Lowest level of an undecomino with free and repulsive walls

· A B C
D E F ·
G H I ·
J K · ·

In the union of these 11 unit squares, a particle has the energy ∫|∇ψ|² + ∮αψ², so that ∂ψ/∂n + αψ = 0 on the boundary. Here α = 3 along the right of FI and the right of C; and α = 0 (free, or Neumann) on every other wall. Bound the lowest eigenvalue λ, in the continuum. Also bound s = ∫ψ² over the walls with α = 3, for the normalized ground state.

Bounds are rounded outwards (lower ones down, upper ones up). Gaps and the bounds on s come from the printed numbers.

A constant ψ gives λ ≤ (3×3)/11 = 9/11. Along a straight run of squares, the energy per unit probability is at least the lowest level of an interval with the same length and end coefficients.

direction | runs | length | α at the ends | level ≥
along x | ABC, DEF, GHI | 3 | 0, 3 | 0.2224
along x | JK | 2 | 0, 0 | 0
along y | AEHK | 4 | 0, 0 | 0
along y | BFI, DGJ | 3 | 0, 0 | 0
along y | C | 1 | 0, 0 | 0

No square's two runs are cheaper than J's, so slicing gives only λ ≥ 0.

From above, try a piecewise bilinear ψ with these corner values:

 · 12 10  6  1
17 14 10  4  1
18 16 11  3  ·
19 18 14  3  ·
20 19 19  ·  ·

Summed over A to K, ∫|∇ψ|² = (64 + 160 + 106 + 52 + 136 + 298 + 28 + 160 + 564 + 12 + 94)/6 = 279 and ∫ψ² = (4792 + 2104 + 376 + 9532 + 5920 + 1912 + 11356 + 7912 + 2442 + 13002 + 11068)/36 = 1956. The integral of ψ² is 67/3 where α = 3. So λ ≤ 173/978 ≤ 0.1769.

Hersch's method gives each shared edge its own number p, and adds p∫ψ² over that edge to the energy on one side and −p∫ψ² on the other, which changes nothing in total. Each square then separates into intervals with these Robin coefficients at their ends (α at walls), and λ is at least the lowest square's level. The table gives each interval's two coefficients and its ground state, with rounded constants and coordinates measured within the square, and adds up the exact levels, each rounded down.

square | x ends: ground state | y ends: ground state | level ≥
A | (0, 0.408): cos(0.598x) | (−0.185, 0): cosh(0.444(1−y)) | 0.3580 − 0.1970 = 0.1610
B | (−0.408, 0.678): sinh(0.0780(1−x) + 0.12) | (0.178, 0): cos(0.410(1−y)) | −0.0061 + 0.1679 = 0.1618
C | (−0.678, 3): sin(0.402(1−x) + 0.13) | (0, 0): 1 | 0.1615
D | (0, 0.286): cos(0.511x) | (−0.096, 0): cosh(0.315(1−y)) | 0.2607 − 0.0992 = 0.1615
E | (−0.286, 0.53): sin(0.292(1−x) + 0.50) | (−0.09, 0.185): cos(0.276y + 0.32) | 0.0854 + 0.0759 = 0.1613
F | (−0.53, 3): sin(0.690(1−x) + 0.23) | (−0.128, −0.178): cosh(0.561y − 0.23) | 0.4755 − 0.3147 = 0.1608
G | (0, 0.155): cos(0.384x) | (−0.075, 0.096): cos(0.117y + 0.57) | 0.1473 + 0.0137 = 0.1610
H | (−0.155, 0.733): cos(0.623x + 0.24) | (−0.278, 0.09): cosh(0.476(1−y) + 0.19) | 0.3876 − 0.2271 = 0.1605
I | (−0.733, 3): sin(0.197(1−x) + 0.065) | (0, 0.128): cos(0.350y) | 0.0386 + 0.1227 = 0.1613
J | (0, 0.09): cos(0.296x) | (0, 0.075): cos(0.270y) | 0.0873 + 0.0731 = 0.1604
K | (−0.09, 0): cosh(0.305(1−x)) | (0, 0.278): cos(0.504y) | −0.0928 + 0.2540 = 0.1612

Hence λ ≥ 0.1604, set by J. Subdividing tightens this. Each row below uses the optimal p on its grid for the lower bound, and Rayleigh–Ritz with piecewise biquadratic functions for the upper one. Graded parts grow as 1:3:5:… from both ends.

parts per side | numbers p | functions | lower | upper | gap/upper | time
1 | 14 | 61 | 0.1610 | 0.1682 | 4.3% | 8 ms
2 equal | 72 | 209 | 0.1643 | 0.1674 | 1.9% | 20 ms
4 graded | 320 | 769 | 0.16609 | 0.16696 | 0.52% | 40 ms
8 graded | 1344 | 2945 | 0.16665 | 0.16688 | 0.14% | 0.1 s
16 graded | 5504 | 11521 | 0.166808 | 0.166868 | 0.036% | 0.5 s

If α = 3 is changed to β, the old ground state shows that the new level is at most 0.166868 + (β − 3)s.

β | lower | upper | hence
1.5 | 0.13994 | 0.14001 | s ≤ 0.0180
2.7 | 0.16331 | 0.16341 | s ≤ 0.0119
3.3 | 0.16969 | 0.16981 | s ≥ 0.00940
4.5 | 0.17803 | 0.17817 | s ≥ 0.00744

The best biquadratic trial state has s = 0.0106, with 90.7% along the right of FI and 9.3% along the right of C.